Is the CCSD density matrix that of any state? HGeN with Ge–H at 2.6 Å, (8e, 8o)

The model geometry is linear, with these bond lengths in Å: Ge–N 1.63; Ge–H 1.52. From there Ge–H is set to 2.6 Å, the pieces moving rigidly. H is the Coulomb Hamiltonian of 8 electrons in the 8 natural orbitals of a ¹A₁ CASSCF/def2-SVP solution, with 16 inner orbitals (9 a₁, 1 a₂, 3 b₁, 3 b₂) kept full. This finite model is defined by its integrals in double precision, and its lower bounds say nothing about the continuum.

Orbitals (C2v labels; main atomic weights):
1 (a₁): σ(Ge–N, Ge–H); Ge 4s 61%, N 2p 20%
2 (b₁), 3 (b₂): π(Ge–N); N 2p 65%, Ge 4p 34%
4 (a₁): σ(Ge–N, Ge–H); H 1s 46%, N 2p 31%
5 (a₁): σ*(Ge–H); H 1s 48%, N 2p 27%
6 (b₁), 7 (b₂): π*(Ge–N); Ge 4p 63%, N 2p 35%
8 (a₁): σ*(Ge–N); Ge 4p 36%, N 2p 16%, non-valence 29%

The determinant Φ with occupations |22220000⟩ lies at −2129.7729 hartree. E is H's lowest singlet eigenvalue, in millihartree (mEh) from there, and −E will be called the correlation energy. Which positivity conditions do the CCSD moments break, and does that take the CCSD energy below E?

Energy bounds are rounded outwards (lower ones down, upper ones up), and the Hartree–Fock, MP2, CCSD and CCSD(T) energies towards E. The bounds' gaps, and the percentages that follow, come from the printed numbers.

⟨H⟩ is linear in the one- and two-electron density matrices (the moments), so its minimum under conditions that every state obeys is a lower bound, here certified in interval arithmetic. The minimizing moments are called the optimum. With annihilators a, occupations n = a†a and their total N, ⟨B†B⟩ ≥ 0 for any linear combination B of monomials aa (D), a†a† (Q) or a†a (G). For aaa (T1) or a†aa (T2), the three-electron terms cancel in ⟨B†B + BB†⟩ ≥ 0. The moments are spin-invariant, and obey the sum rules ⟨X(N − 8)⟩ = ⟨XS_z⟩ = 0 for X = 1 or a†a.

Full CI (492 ¹A₁ functions) gives a state Ψ with the leading weights |22220000⟩ 0.700, |22202000⟩ 0.170, |21120110⟩ 0.017, |20220200⟩ 0.016, |22020020⟩ 0.016, |11221100⟩ 0.0089. Ψ proves E ≤ −237.32 and is numerically exact, so a lower bound's gap to that is its own slack. MP2, CCSD (iterated from the CISD amplitudes) and CCSD(T) are floating-point values for the same H, on the restricted Hartree–Fock solution that Φ relaxes to. Its HOMO–LUMO gap is 0.31 hartree. In mEh from Φ, it lies at −8.61, MP2 at −222.09, CCSD at −224.12 and CCSD(T) at −235.53.

The CCSD moments are symmetrized matrix elements between its left (Λ) and right states. They obey the sum rules and give its energy, but since the two states differ, squares need not be positive. Like the optima, they are uncertified. In this selection, n with no arrow counts both spins, and S is an orbital's spin.
rounded mean of | Ψ | CCSD | DQG+T1+T2 | DQG
n₁ | 1.945 | 1.956 | 1.942 | 1.922
n₂, n₃ | 1.903 | 1.915 | 1.896 | 1.845
n₄ | 1.590 | 1.639 | 1.589 | 1.604
n₅ | 0.432 | 0.373 | 0.437 | 0.517
n₆, n₇ | 0.101 | 0.088 | 0.107 | 0.116
n₈ | 0.026 | 0.026 | 0.026 | 0.035
a†₅↑a†₅↓a₄↓a₄↑ | −0.375 | −0.363 | −0.373 | −0.344
a†₆↑a†₆↓a₂↓a₂↑ | −0.147 | −0.147 | −0.150 | −0.155
a†₆↑a†₆↓a₁↓a₁↑ | −0.045 | −0.043 | −0.046 | −0.103
S₂·S₆ | −0.023 | −0.017 | −0.022 | −0.021
S₁·S₅ | −0.015 | −0.012 | −0.014 | −0.015

An eigenvalue is the least value of a condition's mean square over B with coefficients of norm 1. For the CCSD moments:
condition | eigenvalue | its operator B
D | −0.00092 | 0.51 a₆↓a₆↑ + 0.51 a₇↓a₇↑ + 0.44 a₈↓a₅↑ − 0.44 a₈↑a₅↓ − 0.23 a₅↓a₅↑ + …
Q | −0.0013 | 0.46 a†₂↑a†₂↓ + 0.46 a†₃↑a†₃↓ − 0.44 a†₄↑a†₄↓ + 0.37 a†₁↑a†₄↓ − 0.37 a†₁↓a†₄↑ + …
G | −0.0020 | 0.38 a†₁↑a₅↑ + 0.38 a†₁↓a₅↓ + 0.33 a†₂↑a₆↑ + 0.33 a†₂↓a₆↓ + 0.33 a†₃↑a₇↑ + …
T1 | −0.00059 | 0.63 a₈↑a₄↓a₄↑ + 0.50 a₈↑a₁↓a₁↑ − 0.28 a₈↑a₄↓a₁↑ + 0.27 a₈↑a₅↓a₅↑ + 0.20 a₈↑a₄↑a₁↓ + …
T2 | −0.0067 | 0.46 a†₄↓a₅↓a₅↑ − 0.44 n₅↓a₄↑ − 0.41 n₅↑a₄↑ + 0.34 n₄↓a₄↑ + 0.16 a†₆↑a₈↑a₂↑ + …

CCSD violates D, for example on orbitals 2, 3 [π(Ge–N)] and 6, 7 [π*(Ge–N)]. Take B₁ = a₃↓a₂↑, B₂ = a₃↑a₂↓ and B₃ = a₇↓a₆↑.
rounded mean of | Ψ | CCSD
B₁†B₁ = n₂↑n₃↓ | 0.9165 | 0.9246
B₂†B₂ = n₂↓n₃↑ | 0.9165 | 0.9246
B₃†B₃ = n₆↑n₇↓ | 0.0135 | 0.0095
B₁†B₂ = a†₂↑a†₃↓a₃↑a₂↓ | −0.0069 | −0.0077
B₁†B₃ = a†₂↑a†₃↓a₇↓a₆↑ | −0.0898 | −0.0861
B₂†B₃ = a†₂↓a†₃↑a₇↓a₆↑ | 0.0398 | 0.0431
For B = 2B₁ − B₂ + 20B₃, the last column gives ⟨B†B⟩ = 4×0.9246 + 0.9246 + 400×0.0095 + 4×0.0077 − 80×0.0861 − 40×0.0431 = −0.1582, against 1.2341 in Ψ.

CCSD violates Q, for example on orbitals 1 [σ(Ge–N, Ge–H)], 2 [π(Ge–N)] and 6 [π*(Ge–N)]. Take B₁ = a†₆↑a†₆↓, B₂ = a†₂↑a†₂↓ and B₃ = a†₁↑a†₁↓.
rounded mean of | Ψ | CCSD
B₁†B₁ = (1−n₆↑)(1−n₆↓) = 1 − n₆↑ − n₆↓ + n₆↑n₆↓ | 0.9269 | 0.9364
B₂†B₂ = (1−n₂↑)(1−n₂↓) = 1 − n₂↑ − n₂↓ + n₂↑n₂↓ | 0.0256 | 0.0230
B₃†B₃ = (1−n₁↑)(1−n₁↓) = 1 − n₁↑ − n₁↓ + n₁↑n₁↓ | 0.0069 | 0.0059
B₁†B₂ = a₆↓a₆↑a†₂↑a†₂↓ = a†₂↑a†₂↓a₆↓a₆↑ | −0.1468 | −0.1467
B₁†B₃ = a₆↓a₆↑a†₁↑a†₁↓ = a†₁↑a†₁↓a₆↓a₆↑ | −0.0445 | −0.0429
B₂†B₃ = a₂↓a₂↑a†₁↑a†₁↓ = a†₁↑a†₁↓a₂↓a₂↑ | 0.0083 | 0.0083
For B = B₁ + 7B₂ − 2B₃, the last column gives ⟨B†B⟩ = 0.9364 + 49×0.0230 + 4×0.0059 − 14×0.1467 + 4×0.0429 − 28×0.0083 = −0.0276, against 0.0993 in Ψ.

CCSD violates G, for example on orbitals 2, 3 [π(Ge–N)] and 6, 7 [π*(Ge–N)]. Take B₁ = a†₆↑a₃↓ and B₂ = a†₂↑a₇↓.
rounded mean of | Ψ | CCSD
B₁†B₁ = n₃↓(1−n₆↑) = n₃↓ − n₃↓n₆↑ | 0.91335 | 0.92130
B₂†B₂ = (1−n₂↑)n₇↓ = n₇↓ − n₂↑n₇↓ | 0.01207 | 0.00791
B₁†B₂ = a†₃↓a₆↑a†₂↑a₇↓ = −a†₂↑a†₃↓a₇↓a₆↑ | 0.08980 | 0.08613
In the last column the cross term's size exceeds the Cauchy–Schwarz limit √(0.92130×0.00791) = 0.08537. For B = B₁ − 10B₂, ⟨B†B⟩ = 0.92130 + 100×0.00791 − 20×0.08613 = −0.01030, against 0.32435 in Ψ.

The lower bounds L are:
conditions | L | gap over −E | seconds
DQ | −1455.05 | 513% | 0.1
DQG | −263.34 | 11% | 0.2
DQG+T1 | −250.14 | 5.4% | 0.3
DQG+T1+T2 | −239.88 | 1.1% | 2.0
Each comes with an identity ⟨H⟩ − L = a sum of squares, which holds for any moments that obey the sum rules. Split by condition, the certificates found give, in mEh:
certificate | moments | D | Q | G | T1 | T2 | rounding | ⟨H⟩ − L
DQ | Ψ | 633.16 | 584.56 | – | – | – | 0.01 | 1217.73
DQ | CCSD | 621.51 | 609.42 | – | – | – | 0.00 | 1230.93
DQG | Ψ | 4.05 | 3.86 | 18.10 | – | – | 0.01 | 26.02
DQG | CCSD | 4.46 | 4.02 | 30.74 | – | – | 0.00 | 39.22
DQG+T1 | Ψ | 0.76 | 0.53 | 6.68 | 4.84 | – | 0.01 | 12.82
DQG+T1 | CCSD | 0.61 | 0.58 | 18.49 | 6.33 | – | 0.01 | 26.02
DQG+T1+T2 | Ψ | 0.00 | 0.07 | 0.93 | 0.04 | 1.51 | 0.01 | 2.56
DQG+T1+T2 | CCSD | 0.00 | 0.21 | 6.14 | 0.21 | 9.20 | 0.00 | 15.76

CCSD is at least 13.20 mEh above E (about 5.6% of −E), although no state has its moments. CCSD(T) is at least 1.79 mEh above E (about 0.75% of −E). MP2 is at least 15.23 mEh above E (about 6.4% of −E).